A lower bound worked in full for BCN, (4e, 4o)

The model geometry is linear, with these bond lengths in Å: B–C 1.58; C–N 1.16. H is the Coulomb Hamiltonian of 4 electrons in the 4 natural orbitals of a ¹A₁ CASSCF/STO-3G solution, with 7 inner orbitals (7 a₁) kept full.

Orbitals (C2v labels; main atomic weights):
1 (b₁), 2 (b₂): π(C–N); N 2p 50%, C 2p 48%
3 (b₁), 4 (b₂): π*(C–N); N 2p 50%, C 2p 47%

With E_pq = Σ_σ a†_pσ a_qσ, and leaving out the constant energy of the nuclei and inner orbitals, H = Σ h_pq E_pq + ½ Σ (pq|rs)(E_pq E_rs − δ_qr E_ps). The integrals below, rounded to whole millihartrees (mEh), define this finite model, whose lower bounds say nothing about the continuum. Those not related to them by permutation symmetry are zero.
h₁₁ = −1960, h₂₂ = −1960, h₃₃ = −1569, h₄₄ = −1569, h₁₃ = 83, h₂₄ = 83
(11|11) = 543, (22|22) = 543, (33|33) = 556, (44|44) = 556, (11|22) = 499, (11|33) = 541, (11|44) = 499, (22|33) = 499, (22|44) = 541, (33|44) = 510
(12|12) = 22, (13|13) = 173, (14|14) = 17, (23|23) = 17, (24|24) = 173, (34|34) = 23
(11|13) = −31, (11|24) = −27, (12|14) = −2, (12|23) = −2, (12|34) = 21, (13|22) = −27, (13|24) = 138, (13|33) = −31, (13|44) = −27, (14|23) = 17, (14|34) = −2, (22|24) = −31, (23|34) = −2, (24|33) = −27, (24|44) = −31

Enclose its lowest singlet energy E by a trial state and a certificate short enough to check.

Energy bounds are rounded outwards (lower ones down, upper ones up), and floors on eigenvalues and the certificate's constant are rounded down. Gaps come from the printed energies.

The determinant Φ with occupations |2200⟩ has E₀ = 2h₁₁ + 2h₂₂ + (11|11) + (22|22) + 4(11|22) − 2(12|12) = −4802. These orthogonal functions have its spin:
E₃₁E₄₂Φ, with squared norm 4 and coupling to Φ 4(13|24) − 2(14|23) = 518
E₃₁²Φ/2, with coupling to Φ (13|13) = 173, lies −2h₁₁ + 2h₃₃ − (11|11) + (33|33) − 4(11|22) + 4(22|33) + 2(12|12) − 2(23|23) = 805 above it
E₄₂²Φ/2, with coupling to Φ (24|24) = 173
E₃₁²E₄₂²Φ/4, with coupling to Φ 0
On Φ and these, H − E₀ has the lower triangle [0; 518, 4558; 173, 510, 805; 173, 510, 0, 805; 0, 518, 173, 173, 1632]. The coefficients 1, −0.08, −0.16, −0.16, 0.06 give E ≤ −4802 − 102.8416/1.0804 ≤ −4897.18. Full CI, which is numerically exact, gives E ≤ −4900.479, so the correlation energy E₀ − E is 98.479 mEh.

On 4 electrons, H is a sum over pairs of K = (h + h′)/3 + v, where h and h′ act on the pair's two electrons and v is their repulsion. A singlet has on average 3 singlet and 3 triplet pairs. Each costs at least K's lowest eigenvalue for its spin (the D condition). The normalized pair 11 has 2×(−1960)/3 + 543 = −763.7, and 12 has (−1960 − 1960)/3 + 499 ± 22. Here are K's blocks, as rounded lower triangles, each with a floor on its eigenvalues that was proved by exact elimination.
Singlet 11, 13, 22, 24, 33, 44: [−763.7; −4.7, −462.3; 22.0, −2.8, −763.7; −2.8, 38.0, −4.7, −462.3; 173.0, −4.7, 17.0, −2.8, −490.0; 17.0, −2.8, 173.0, −4.7, 23.0, −490.0] ≥ −856.6
Singlet 12, 14, 23, 34: [−785.7; −1.3, −660.3; −1.3, 159.0, −660.3; 155.0, −1.3, −1.3, −513.0] ≥ −855.8
Triplet 12, 14, 23, 34: [−829.7; 2.7, −694.3; −2.7, −117.0, −694.3; 121.0, 2.7, −2.7, −559.0] ≥ −876.0
Triplet 13, 24: [−808.3; 4.0, −808.3] ≥ −812.4
So E ≥ −3×856.6 − 3×876.0 = −5197.8, a gap of 302% of the correlation energy.

Holes give the Q condition. The full shell has the Fock elements F₁₁ = −1960 + 543 + 2×499 − 22 + 2×541 − 173 + 2×499 − 17 = 1449, F₂₂ = −1960 + 543 + 2×499 − 22 + 2×499 − 17 + 2×541 − 173 = 1449, F₃₃ = −1569 + 556 + 2×541 − 173 + 2×499 − 17 + 2×510 − 23 = 1874, F₄₄ = −1569 + 556 + 2×499 − 17 + 2×541 − 173 + 2×510 − 23 = 1874, F₁₃ = −83 and F₂₄ = −83, and the energy tr(h + F) = −412. Its 4 holes have −F for h and the same repulsion, and form 3 singlet and 3 triplet pairs.
Singlet 11, 13, 22, 24, 33, 44: [−423.0; −4.7, −393.7; 22.0, −2.8, −423.0; −2.8, 38.0, −4.7, −393.7; 173.0, −4.7, 17.0, −2.8, −693.3; 17.0, −2.8, 173.0, −4.7, 23.0, −693.3] ≥ −787.5
Singlet 12, 14, 23, 34: [−445.0; −1.3, −591.7; −1.3, 159.0, −591.7; 155.0, −1.3, −1.3, −716.3] ≥ −786.7
Triplet 12, 14, 23, 34: [−489.0; 2.7, −625.7; −2.7, −117.0, −625.7; 121.0, 2.7, −2.7, −762.3] ≥ −808.3
Triplet 13, 24: [−739.7; 4.0, −739.7] ≥ −743.7
So E ≥ −412 − 3×787.5 − 3×808.3 = −5199.4, a gap of 304%.

Subtracting squares first does better. Let γ_pq = ⟨E_pq⟩ and Γ_pq,rs = Σ_στ ⟨a†_pσ a†_qτ a_sτ a_rσ⟩ = Γ_qp,sr = Γ_rs,pq in a real state, so that ⟨H⟩ = Σ h_pq γ_pq + ½ Σ (pr|qs) Γ_pq,rs. ‖B‖² is ⟨B†B⟩ summed over any spin components, P†_pq = a†_p↑a†_q↓ + a†_q↑a†_p↓ (one term if p = q), and σ_pq = a†_p σ a_q with Pauli's matrices.
s₁ = ‖E₁₃ + E₂₄ + 0.33E₃₁ + 0.33E₄₂‖² = 0.1089γ₁₁ + 0.1089γ₂₂ + γ₃₃ + γ₄₄ + 1.1089Γ₁₃,₃₁ + 1.1089Γ₂₄,₄₂ + 0.66Γ₁₁,₃₃ + 1.32Γ₁₂,₃₄ + 2.2178Γ₁₄,₃₂ + 0.66Γ₂₂,₄₄
s₂ = ‖P†₁₁ + P†₂₂ + 0.21P†₃₃ + 0.21P†₄₄‖² = 2.0882 − γ₁₁ − γ₂₂ − 0.0441γ₃₃ − 0.0441γ₄₄ + 0.5Γ₁₁,₁₁ + 0.5Γ₂₂,₂₂ + 0.02205Γ₃₃,₃₃ + 0.02205Γ₄₄,₄₄ + Γ₁₁,₂₂ + 0.21Γ₁₁,₃₃ + 0.21Γ₁₁,₄₄ + 0.21Γ₂₂,₃₃ + 0.21Γ₂₂,₄₄ + 0.0441Γ₃₃,₄₄
s₃ = ‖E₂₄ − E₁₃ + 0.04E₁₁ − 0.04E₂₂‖² = 0.0016γ₁₁ + 0.0016γ₂₂ + γ₃₃ + γ₄₄ − 0.08γ₁₃ − 0.08γ₂₄ + 0.0016Γ₁₁,₁₁ − 0.0032Γ₁₂,₁₂ + Γ₁₃,₃₁ + 0.0016Γ₂₂,₂₂ + Γ₂₄,₄₂ − 0.08Γ₁₁,₁₃ + 0.08Γ₁₂,₁₄ + 0.08Γ₁₂,₃₂ − 2Γ₁₄,₃₂ − 0.08Γ₂₂,₂₄
s₄ = ‖σ₁₃ + σ₂₄ − 0.2σ₃₁ − 0.2σ₄₂‖² = 0.12γ₁₁ + 0.12γ₂₂ + 3γ₃₃ + 3γ₄₄ − 2.08Γ₁₃,₁₃ − 1.04Γ₁₃,₃₁ − 2.08Γ₂₄,₂₄ − 1.04Γ₂₄,₄₂ + 1.2Γ₁₁,₃₃ + 0.8Γ₁₂,₃₄ + 1.6Γ₁₂,₄₃ − 4.16Γ₁₄,₂₃ − 2.08Γ₁₄,₃₂ + 1.2Γ₂₂,₄₄
s₅ = ‖E₁₄ + E₂₃ − 0.03E₁₂ − 0.03E₂₁‖² = 0.0009γ₁₁ + 0.0009γ₂₂ + γ₃₃ + γ₄₄ − 0.06γ₁₃ − 0.06γ₂₄ + 0.0018Γ₁₂,₂₁ + Γ₁₄,₄₁ + Γ₂₃,₃₂ + 0.0018Γ₁₁,₂₂ − 0.06Γ₁₁,₂₄ − 0.06Γ₁₂,₂₃ − 0.06Γ₁₂,₄₁ − 0.06Γ₁₃,₂₂ + 2Γ₁₃,₄₂
s₆ = ‖E₃₄ − E₄₃ + 0.92E₁₂ − 0.92E₂₁‖² = 0.8464γ₁₁ + 0.8464γ₂₂ + γ₃₃ + γ₄₄ + 1.6928Γ₁₂,₂₁ + 2Γ₃₄,₄₃ − 1.6928Γ₁₁,₂₂ − 3.68Γ₁₃,₂₄ + 3.68Γ₁₄,₂₃ − 2Γ₃₃,₄₄
s₇ = ‖E₃₄ + E₄₃ + 0.98E₁₂ + 0.98E₂₁‖² = 0.9604γ₁₁ + 0.9604γ₂₂ + γ₃₃ + γ₄₄ + 1.9208Γ₁₂,₂₁ + 2Γ₃₄,₄₃ + 1.9208Γ₁₁,₂₂ + 3.92Γ₁₃,₂₄ + 3.92Γ₁₄,₂₃ + 2Γ₃₃,₄₄
s₈ = ‖E₃₃ − E₄₄ + 0.98E₁₁ − 0.98E₂₂‖² = 0.9604γ₁₁ + 0.9604γ₂₂ + γ₃₃ + γ₄₄ + 0.9604Γ₁₁,₁₁ − 1.9208Γ₁₂,₁₂ + 1.96Γ₁₃,₁₃ − 1.96Γ₁₄,₁₄ + 0.9604Γ₂₂,₂₂ − 1.96Γ₂₃,₂₃ + 1.96Γ₂₄,₂₄ + Γ₃₃,₃₃ − 2Γ₃₄,₃₄ + Γ₄₄,₄₄
s₉ = ‖E₂₄ − E₁₃ + 0.01E₄₂ − 0.01E₃₁‖² = 0.0001γ₁₁ + 0.0001γ₂₂ + γ₃₃ + γ₄₄ + 1.0001Γ₁₃,₃₁ + 1.0001Γ₂₄,₄₂ + 0.02Γ₁₁,₃₃ − 0.04Γ₁₂,₃₄ − 2.0002Γ₁₄,₃₂ + 0.02Γ₂₂,₄₄

In ⟨H⟩ − 194.6s₁ − 39s₂ − 49s₃ − 21.3s₄ − 56s₅ − 23.6s₆ − 11s₇ − 11s₈ − 7.7s₉, these coefficients change:
constant: −2.0882×39 ≥ −81.44
γ₁₁: −1960 − 0.1089×194.6 + 39 − 0.0016×49 − 0.12×21.3 − 0.0009×56 − 0.8464×23.6 − 0.9604×11 − 0.9604×11 − 0.0001×7.7 ≈ −1985.98
γ₂₂: −1960 − 0.1089×194.6 + 39 − 0.0016×49 − 0.12×21.3 − 0.0009×56 − 0.8464×23.6 − 0.9604×11 − 0.9604×11 − 0.0001×7.7 ≈ −1985.98
γ₃₃: −1569 − 194.6 + 0.0441×39 − 49 − 3×21.3 − 56 − 23.6 − 11 − 11 − 7.7 ≈ −1984.08
γ₄₄: −1569 − 194.6 + 0.0441×39 − 49 − 3×21.3 − 56 − 23.6 − 11 − 11 − 7.7 ≈ −1984.08
γ₁₃: 166 + 0.08×49 + 0.06×56 = 173.28
γ₂₄: 166 + 0.08×49 + 0.06×56 = 173.28
Γ₁₁,₁₁: 271.5 − 0.5×39 − 0.0016×49 − 0.9604×11 ≈ 241.36
Γ₁₂,₁₂: 499 + 0.0032×49 + 1.9208×11 ≈ 520.29
Γ₁₂,₂₁: 22 − 0.0018×56 − 1.6928×23.6 − 1.9208×11 ≈ −39.18
Γ₁₃,₁₃: 541 + 2.08×21.3 − 1.96×11 ≈ 563.74
Γ₁₃,₃₁: 173 − 1.1089×194.6 − 49 + 1.04×21.3 − 1.0001×7.7 ≈ −77.34
Γ₁₄,₁₄: 499 + 1.96×11 = 520.56
Γ₁₄,₄₁: 17 − 56 = −39
Γ₂₂,₂₂: 271.5 − 0.5×39 − 0.0016×49 − 0.9604×11 ≈ 241.36
Γ₂₃,₂₃: 499 + 1.96×11 = 520.56
Γ₂₃,₃₂: 17 − 56 = −39
Γ₂₄,₂₄: 541 + 2.08×21.3 − 1.96×11 ≈ 563.74
Γ₂₄,₄₂: 173 − 1.1089×194.6 − 49 + 1.04×21.3 − 1.0001×7.7 ≈ −77.34
Γ₃₃,₃₃: 278 − 0.02205×39 − 11 ≈ 266.14
Γ₃₄,₃₄: 510 + 2×11 = 532
Γ₃₄,₄₃: 23 − 2×23.6 − 2×11 = −46.2
Γ₄₄,₄₄: 278 − 0.02205×39 − 11 ≈ 266.14
Γ₁₁,₁₃: −62 + 0.08×49 = −58.08
Γ₁₁,₂₂: 22 − 39 − 0.0018×56 + 1.6928×23.6 − 1.9208×11 ≈ 1.72
Γ₁₁,₂₄: −4 + 0.06×56 = −0.64
Γ₁₁,₃₃: 173 − 0.66×194.6 − 0.21×39 − 1.2×21.3 − 0.02×7.7 = 10.66
Γ₁₁,₄₄: 17 − 0.21×39 = 8.81
Γ₁₂,₁₄: −54 − 0.08×49 = −57.92
Γ₁₂,₂₃: −4 + 0.06×56 = −0.64
Γ₁₂,₃₂: −54 − 0.08×49 = −57.92
Γ₁₂,₃₄: 276 − 1.32×194.6 − 0.8×21.3 + 0.04×7.7 ≈ 2.4
Γ₁₂,₄₁: −4 + 0.06×56 = −0.64
Γ₁₂,₄₃: 34 − 1.6×21.3 = −0.08
Γ₁₃,₂₂: −4 + 0.06×56 = −0.64
Γ₁₃,₂₄: 42 + 3.68×23.6 − 3.92×11 ≈ 85.73
Γ₁₃,₄₂: 34 − 2×56 = −78
Γ₁₄,₂₃: 42 + 4.16×21.3 − 3.68×23.6 − 3.92×11 = 0.64
Γ₁₄,₃₂: 276 − 2.2178×194.6 + 2×49 + 2.08×21.3 + 2.0002×7.7 ≈ 2.12
Γ₂₂,₂₄: −62 + 0.08×49 = −58.08
Γ₂₂,₃₃: 17 − 0.21×39 = 8.81
Γ₂₂,₄₄: 173 − 0.66×194.6 − 0.21×39 − 1.2×21.3 − 0.02×7.7 = 10.66
Γ₃₃,₄₄: 23 − 0.0441×39 + 2×23.6 − 2×11 ≈ 46.48
Sharing each, unrounded, among its equal moments gives new integrals, and a new K.
Singlet 11, 13, 22, 24, 33, 44: [−841.27; −0.23, −836.95; 1.72, −0.45, −841.27; −0.45, 3.86, −0.23, −836.95; 10.66, −3.00, 8.81, −2.83, −790.44; 8.81, −2.83, 10.66, −3.00, 46.48, −790.44] ≥ −843.54
Singlet 12, 14, 23, 34: [−842.88; −0.40, −841.79; −0.40, 1.38, −841.79; 1.16, −0.12, −0.12, −836.92] ≥ −843.20
Triplet 12, 14, 23, 34: [−764.52; 0.24, −763.79; −0.24, −0.74, −763.79; 1.24, 3.88, −3.88, −744.52] ≥ −764.60
Triplet 13, 24: [−682.27; 81.86, −682.27] ≥ −764.14
So E ≥ −81.44 − 3×843.54 − 3×764.60 = −4905.86, a gap of 5.5%, and with the short trial state −4905.86 ≤ E ≤ −4897.18.

What each square buys, with the weights optimized afresh each time:
square | E ≥ with those up to it | E ≥ with all but it
s₁ | −4955.3 | −5179
s₂ | −4928.5 | −4916.1
s₃ | −4924.4 | −4910.3
s₄ | −4920.2 | −4920.8
s₅ | −4916.9 | −4918.6
s₆ | −4912.1 | −4916.5
s₇ | −4911.5 | −4912.1
s₈ | −4906.0 | −4911.5
s₉ | −4905.3 | −4906.0

A semidefinite program over all squares of aa, a†a† and a†a (DQG) certifies −4904.20 (a gap of 3.8%, in 0.07 s). Adding T1 and T2′, the sums of two squares of cubic operators whose three-electron terms cancel, gives −4901.600 (a gap of 1.1%, in 0.2 s).